Delsarte–Yudin bounds for 100 particles on the sphere S³ with the Yukawa repulsion exp(−6r)/r

N = 100 classical particles lie on the unit sphere in ℝ⁴, and r is the chord between two. The energy E sums exp(−6r)/r over all 4950 pairs, and E₀ is its minimum.

Bounds are rounded outwards (lower ones down, upper ones up). Gaps come from the printed bounds, and shares of the gap are rounded so that they add up.

Write exp(−6r)/r as f(t), with t = x·y = 1 − r²/2. The zonal polynomials of S³ are P₁ = t, P₂ = (4t² − 1)/3, P₃ = 2t³ − t, P₄ = (16t⁴ − 12t² + 1)/5, P₅ = (16t⁵ − 16t³ + 3t)/3, P₆ = (64t⁶ − 80t⁴ + 24t² − 1)/7, P₇ = 16t⁷ − 24t⁵ + 10t³ − t, … By the addition theorem, each structure factor S_k = 1 + (1/50) Σ_pairs P_k(t) is a sum of squares. For h = Σ c_k P_k,
E = 5000 c₀ − 50 h(1) + Σ_pairs (f − h) + 50 Σ_(k≥1) c_k S_k,
so E₀ ≥ 5000 c₀ − 50 h(1) if h ≤ f and c₁, c₂, … ≥ 0.

Where should h touch f? The uniform moments are ⟨t^j⟩ = 0, 1/4, 0, 1/8, 0, 5/64, 0, 7/128, 0, … If S₁ to S_m vanished, a particle's 99 partners would have Σ t^j = 100⟨t^j⟩ − 1 = −1, 24, −1, 23/2, −1, 109/16, −1, 143/32, −1, … up to j = m. Rule m, the Gauss or Radau quadrature for these sums, puts w partners at each root t of a polynomial. As f's derivatives are nonnegative, its Hermite interpolant there is an h ≤ f. Each has c_k ≥ 0, and proves E₀ ≥ 50 Σ w f. The last column is the rule's own 1 + Σ w P_(m+1)(t), which no real configuration can make negative. The table skips some m, and its entries are calculated from the unrounded t and w.
m | polynomial | t (w) | f(t) | lower bound | S_(m+1)
1 | 99t + 1 | −0.010 (99) | 0.0001392 | 0.6 | −32
2 | (t + 1)(98t − 23) | −1 (19.63), 0.235 (79.37) | 3.072×10⁻⁶, 0.0004828 | 1.9 | −35
3 | 95t² + 3t − 23 | −0.508 (48.93), 0.477 (50.07) | 1.717×10⁻⁵, 0.002107 | 5.3 | −18
4 | (t + 1)(138t² − 40t − 23) | −1 (6.94), −0.288 (54.58), 0.578 (37.48) | 3.072×10⁻⁶, 4.091×10⁻⁵, 0.004399 | 8.3 | −19
7 | 56t⁴ + 8t³ − 39t² − 3t + 3 | −0.817 (13.01), −0.337 (34.42), 0.259 (35.61), 0.752 (15.96) | 5.658×10⁻⁶, 3.354×10⁻⁵, 0.0005522, 0.02075 | 17.60 | −7.1
8 | (t + 1)(80t⁴ − 16t³ − 48t² + 6t + 3) | −1 (1.67), −0.700 (18.87), −0.207 (34.03), 0.336 (30.7), 0.770 (13.73) | 3.072×10⁻⁶, 8.489×10⁻⁶, 5.767×10⁻⁵, 0.0008646, 0.02531 | 18.81 | −6.0
9 | 240t⁵ + 80t⁴ − 208t³ − 48t² + 33t + 3 | −0.879 (7.19), −0.546 (22.1), −0.084 (31.08), 0.395 (26.3), 0.782 (12.33) | 4.584×10⁻⁶, 1.488×10⁻⁵, 9.871×10⁻⁵, 0.001234, 0.02866 | 19.467 | −1.8
10 | (t + 1)(480t⁵ + 80t⁴ − 400t³ − 48t² + 60t + 3) | −1 (0.71), −0.821 (9.43), −0.488 (22.15), −0.049 (29.51), 0.408 (25.12), 0.783 (12.08) | 3.072×10⁻⁶, 5.574×10⁻⁶, 1.856×10⁻⁵, 0.0001162, 0.001339, 0.02929 | 19.566 | 3.9
At m = 11, 144t⁶ + 336t⁵ − 40t⁴ − 280t³ − 30t² + 42t + 3 has a root outside (−1, 1). Rule 10 has S₁₂ = 9.1, S₁₃ = −4.1, S₁₄ = −2.4, S₁₅ = 1.5, S₁₆ = 1.1.

For an explicit h of degree 7, round the nodes to −0.8, −0.8, −0.35, −0.35, 0.25, 0.25, 0.75, 0.75 (doubled where h is tangent). Calculated unrounded and shown to 6 decimals, f's divided differences are
order 0: 0.000006, 0.000006, 0.000032, 0.000032, 0.000525, 0.000525, 0.020322, 0.020322
order 1: 0.000021, 0.000057, 0.000128, 0.000823, 0.002925, 0.039592, 0.213079
order 2: 0.000082, 0.000157, 0.001158, 0.003503, 0.073336, 0.346972
order 3: 0.000167, 0.000954, 0.003908, 0.063484, 0.547273
order 4: 0.000749, 0.002814, 0.05416, 0.439808
order 5: 0.001967, 0.033126, 0.35059
order 6: 0.020103, 0.204815
order 7: 0.119169
h = 0.000006 + 0.000021(t + 0.8) + 0.000082(t + 0.8)² + 0.000167(t + 0.8)²(t + 0.35) + 0.000749(t + 0.8)²(t + 0.35)² + 0.001967(t + 0.8)²(t + 0.35)²(t − 0.25) + 0.020103(t + 0.8)²(t + 0.35)²(t − 0.25)² + 0.119169(t + 0.8)²(t + 0.35)²(t − 0.25)²(t − 0.75)
= −0.000207 + 0.001183t + 0.011008t² + 0.000086t³ − 0.068585t⁴ − 0.027987t⁵ + 0.145231t⁶ + 0.119169t⁷
= 0.005318 + 0.018548 P₁ + 0.030947 P₂ + 0.038186 P₃ + 0.035298 P₄ + 0.028269 P₅ + 0.015885 P₆ + 0.007448 P₇.
Here f − h = (t + 0.8)²(t + 0.35)²(t − 0.25)²(t − 0.75)² f⁽⁸⁾(ξ)/40320 ≥ 0, h(1) = 0.179899 and E₀ ≥ 17.5.

Rule 10 violates S₁₃ ≥ 0. Linear programs go further, with h ≤ f proved in interval arithmetic.
degree | k > 10 held at S_k ≈ 0 | nearest shells t (w) with w ≥ 0.01, uncertified | lower bound | next S_k ≤ −0.002 (k ≤ 30) | seconds
13 | 13 | −0.038 (28.63), 0.41 (24.83), 0.784 (12.04) | 19.578 | S₁₄ = −5.5 | 0.06
14 | 13, 14 | 0.011 (23.25), 0.418 (23.86), 0.784 (11.94) | 19.606 | S₁₅ = −4.3 | 0.05
15 | 13, 14, 15 | 0.145 (13.44), 0.435 (21.14), 0.786 (11.76) | 19.654 | S₁₆ = −1.7 | 0.1
16 | 13, 14, 15, 16 | 0.203 (12.45), 0.445 (19.38), 0.786 (11.7) | 19.666 | S₁₇ = −1.8 | 0.09
30 | 13, 14, 15, 16, 17, 21, 22, 26, 27 | 0.283 (12.73), 0.465 (15.6), 0.787 (11.57) | 19.697 | – | 0.1

The best of 1000 numerical descents has, numerically, 52 kinds of site, with t from −0.974 to 0.832. Its verified energy gives 19.697 ≤ E₀ ≤ 19.995. Relative to the upper bound, the gap is 97% at degree 1, 90% at 2, 73% at 3, 58% at 4, 12% at 7, 5.9% at 8, 2.6% at 9, 2.1% at 10, 2.1% at 13, 1.9% at 14, 1.7% at 15, 1.6% at 16 and 1.5% at 30.

Of the remaining gap of 0.298, Σ (f − h) supplies 60.3% (all shares are uncertified, and from unrounded values). Here the trial's pairs are assigned to the relaxed optimum's nearest shell in t, for the first 7 of 10:
r | partners, relaxed | partners, trial | share of gap
0.653 | 11.6 | 11.96 | 54.6%
1.034 | 15.6 | 16.18 | 2.6%
1.197 | 12.7 | 11.9 | 0.2%
1.394 | 5.73 | 6.52 | under 0.1%
1.472 | 17.8 | 17.06 | under 0.1%
1.599 | 8.77 | 7.76 | under 0.1%
1.704 | 4.62 | 6.94 | under 0.1%
The S_k supply 39.7%, with 15.6% from those that the next table leaves out. Forbidding P_k at degree 30 adds the last column to the relative gap. A 0 means zero within the solvers' tolerance.
k | c_k | relaxed S_k | trial S_k | share of gap | loss
1 | 0.0233 | 0 | 5.9×10⁻⁵ | under 0.1% | 98%
2 | 0.0403 | 0 | 0.00066 | 0.5% | 92%
8 | 0.0104 | 0 | 0.019 | 3.3% | 9.2%
9 | 0.00412 | 0 | 0.15 | 10.5% | 3.2%
10 | 0 | 0.34 | 0.83 | 0% | 0
11 | 0 | 5.7 | 4.9 | 0% | 0
12 | 0 | 2.8 | 2.3 | 0% | 0
13 | 0.00149 | 0 | 0.24 | 6.0% | 0.43%
14 | 0.00134 | 0 | 0.17 | 3.8% | 0.51%

No slack term can exceed the gap, so a ground state has every r ≥ 0.31 (by interval bounds on the last f − h; the trial's least is 0.579) and S₁ ≤ 0.298/(50c₁) ≤ 0.26, or |Σx| ≤ 5.1.